Be₂⁷⁺ at a bond length of 8, lowest δu state: finding a lower bound with a short, complete proof

An electron moves around two fixed nuclei on the z axis: A, of charge 4, at z = −4, and B, of charge 4, at z = 4. Its distances are a from A and b from B. E is the lowest level with angular momentum 2 about the z axis that is odd in z. In atomic units, without the constant Coulomb energy between A and B,
  H = −∇²/2 + V, with V = −4/a − 4/b.
A large variational calculation gives a computed E, which guides the searches but is not used in the proofs. The task is to prove a lower bound without a basis set, and to find an upper bound.

Use the prolate spheroidal coordinates λ = (a + b)/8 and μ = (a − b)/8, and let p = λ² − μ², so that λ ≥ 1, −1 ≤ μ ≤ 1 and V = −2λ/p. The lowest state is unique and has no nodes beyond those that its symmetry forces, so it is χ times a function of λ and μ that is even in μ, where χ = (x + iy)²z. As ∇²χ = 0, ∇²(χf) = χΔf, where Δf = ∇²f + 2∇χ·∇f/χ. Then
  |∇λ|² = (λ² − 1)/(16p), |∇μ|² = (1 − μ²)/(16p), ∇λ·∇μ = 0, Δλ = λ/(2p) − 1/(8λp), Δμ = 1/(8μp) − μ/(2p).

The local energy of φ = χ exp(−S) is
  W = Hφ/φ = V + ΔS/2 − |∇S|²/2.
For any state ψ of this form, integration by parts gives ⟨ψ|H − W|ψ⟩ = ∫|∇ψ − ψ∇φ/φ|²/2 ≥ 0, so E ≥ inf W (Barta's inequality). Here S must be finite inside the region. It may have cusps, but no kink across a surface, which would add a delta function to W. To be checked by hand, the proof must be short, so allow at most 20 terms in the numerator of W minus a constant, as one fraction in λ and μ. Limits are for ε → 0⁺. Proved bounds are rounded outwards, the window comes from the printed bounds, and its percentage is rounded up.

A beam search adds simple terms to S one at a time, within that limit, with constants sized from the variational calculation. At each step it keeps up to three forms of S, judged by their gap to the computed E and the length of the numerator, and in all it tries about 40. The steps below retrace the winning form, and show in hindsight that all but the last fall short of the final bound. Each new term is compared with others that are picked afterwards, from those that do clearly worse, or from the best few of those that are too long for the search.

Start with S = αλ, for which
  W = −α/(16λp) − α²(λ² − 1)/(32p) + (α − 8)λ/(4p).
A search over simple configurations finds a few that bound inf W from above.
  At λ = 1, μ = 1 − ε (at B), εW tends to C₁ = 3α/32 − 1, which must not be negative.
  At λ = 1.5, μ = 1 (on the axis, 2.0 from B), W is W₁ = −α²/32 + 4α/15 − 12/5.
So inf W ≤ W₁ + 3C₁ = −α²/32 + 263α/480 − 27/5 = −86351/28800 − (30α − 263)²/28800. Whatever the coefficients, that is at most −2.9.

Some candidates for a term βf, with all the coefficients optimized (computed):
  f | terms in the numerator | best β | inf W
  μ⁴ | 8 | −1.6 | −1.54
  μ⁴/λ² | 13 | −2.4 | −1.59
  λ² | 7 | no gain (meaning under about 1% of what is left to gain)
  1/(3 + μ) + 1/(3 − μ) | 21 | −27 | −1.44
  ln(0.5 + λ) | 9 | 2.0 | −3.01
Another candidate within the limit, ln(3 + μ) + ln(3 − μ), does better at this step. But the winning form has f = μ⁴, for which Δf = (5μ² − 11μ⁴)/(4p), so that S = αλ + βμ⁴ and
  W = −α/(16λp) − α²(λ² − 1)/(32p) + (α − 8)λ/(4p) + 3βμ²(1 − μ²)/(8p) + βμ²/(4p) − βμ⁴/p − β²μ⁶(1 − μ²)/(2p).
A search over simple configurations finds a few that bound inf W from above.
  At λ = 1, μ = 0.75 (between A and B, 1.0 from B), W is W₁ = −729β²/8192 + 3α/7 − 171β/896 − 32/7.
  At λ = 2, μ = 0.75 (5.0 from B), W is W₂ = −3α²/110 − 5103β²/450560 + 3α/22 − 171β/7040 − 64/55.
So inf W ≤ W₁/3 + 2W₂/3 = −α²/55 − 16767β²/450560 + 18α/77 − 3933β/49280 − 2656/1155, which is concave. Whatever the coefficients, that is at most −1.5.

Some candidates for a term γf, with all the coefficients optimized (computed):
  f | terms in the numerator | best γ | inf W
  1/(2 + μ) + 1/(2 − μ) | 24 | −13 | −1.399
  ln(2 + μ) + ln(2 − μ) | 16 | 12 | −1.399
  λ² | 10 | no gain
  λμ² | 14 | −0.074 | −1.539
The winning form has f = ln(2 + μ) + ln(2 − μ), for which Δf = −(12 − 37μ² + 7μ⁴)/(8(λ² − μ²)(μ² − 4)²), so that S = αλ + βμ⁴ + γ(ln(2 + μ) + ln(2 − μ)).
The optimum has α ≈ 6.55, β ≈ 0.934 and γ ≈ 11.8. To leave room to round the coefficients, aim for E ≥ −1.4. No short proof of that is found, so settle for E ≥ −1.41.

Round the coefficients to fractions one at a time, optimizing the rest again. Repeat with larger denominators, and keep the shortest proof found. With S = 197λ/30 + 14μ⁴/15 + 59(ln(2 + μ) + ln(2 − μ))/5,
  p(V + 1.41) = 141λ²/100 − 2λ − 141μ²/100
  pΔS/2 = 197λ/120 − 197/(480λ) + 7μ²(1 − μ²)/20 + 7μ²/30 − 14μ⁴/15 + 59/(80μ(2 + μ)) − 59μ/(20(2 + μ)) − 59(1 − μ²)/(160(2 + μ)²) − 59/(80μ(2 − μ)) + 59μ/(20(2 − μ)) − 59(1 − μ²)/(160(2 − μ)²)
  p|∇S|²/2 = 38809(λ² − 1)/28800 + (1 − μ²)(56μ³/15 + 59/(5(2 + μ)) − 59/(5(2 − μ)))²/32
The variables separate, as p(W + 1.41) = F + G with
  F = −197/(480λ) + 38809/28800 − 43λ/120 + 1799λ²/28800
  G = −353μ²/300 + 7μ²(1 − μ²)/20 − 14μ⁴/15 + 59/(80μ(2 + μ)) − 59μ/(20(2 + μ)) − 59(1 − μ²)/(160(2 + μ)²) − 59/(80μ(2 − μ)) + 59μ/(20(2 − μ)) − 59(1 − μ²)/(160(2 − μ)²) − (1 − μ²)(56μ³/15 + 59/(5(2 + μ)) − 59/(5(2 − μ)))²/32
Numerically, F is lowest near λ = 1.00, at 0.6412, and G near μ = 0.98, at −0.6352. As p > 0, it is enough to prove F ≥ 0.64 and G ≥ −0.64.
Clearing the denominators of F,
  N = 28800λ(F − 0.64) = −11820 + 20377λ − 10320λ² + 1799λ³
Put λ = 1 + v, with v ≥ 0. Then
  N = 36 + 5134v − 4923v² + 1799v³
Rounding each coefficient down gives N ≥ 4Q, where
  Q = 9 + 1275v − 1250v² + 425v³
    Its terms come closest to cancelling near v = 1.7, so try simple squares, including some that are small there, and choose among them by linear programming:
    = 44v(5 − 3v)² + 9 + 175v + 70v² + 29v³
Clearing the denominators of G,
  M = 3600(0.64 + G)(4 − μ²)² = 5004 − 30471μ² + 75561μ⁴ − 90224μ⁶ + 52836μ⁸ − 14112μ¹⁰ + 1568μ¹²
Using the symmetry, take 0 ≤ μ ≤ 1. Then
  M = 1100(1 − μ²)(2 − 5μ² + 3μ⁴)² + 17μ⁶(1 − μ²)²(434 + 71μ⁴)/2 + μ⁴(1 − μ²)³(360 + 2899μ²)/2 + 1207(1 − μ²)⁷/2 + 1/2 + 307μ²/2 + 15μ⁴/2 + μ¹⁰/2
In the final forms, every term is a product of squares and of factors that are nonnegative in the allowed ranges, so W ≥ −1.41 everywhere, and E ≥ −1.41.

For an upper bound, try ψ = χP exp(−S), with S = αλ and P a polynomial. With the parameters optimized (computed), a constant polynomial gives −1.2639.
For one more term in it, seven candidates are tried. The best, and a few of those that do clearly worse, would give:
  λ²μ²: −1.3620
  λ³: −1.2639
  μ²: −1.3626
  μ⁴: −1.3751
Keep μ⁴.

Take S = 13λ/2 and P = 1 + 7μ⁴. By the variational principle E ≤ ⟨WP² + |∇P|²/2⟩/⟨P²⟩, where ⟨X⟩ is the mean of X with weight |χ|² exp(−2S). Here
  W = V + ΔS/2 − |∇S|²/2 = −(52/λ − 169 + 48λ + 169λ²)/(128p)
  P² = 1 + 14μ⁴ + 49μ⁸
  |∇P|²/2 = 49(μ⁶ − μ⁸)/(2p)
The volume element times |χ|² is proportional to λ²μ²(1 − μ²)²(λ² − 1)²(λ² − μ²), with μ from 0 to 1 and λ from 1 to ∞. Every integrand is then a polynomial times exp(−kλ), and the integrals Aₙ of λⁿ exp(−kλ) obey Aₙ = A₀ + nAₙ₋₁/k.
With the exact means, ⟨P²⟩ ≈ 4.62908 and ⟨WP² + |∇P|²/2⟩ ≈ −6.36449, which proves E ≤ −1.3748.

Together, −1.41 ≤ E ≤ −1.3748, a window of 0.0352. The continuum for this symmetry starts at 0, so the state is bound, and the window is at most 2.6% of its binding energy.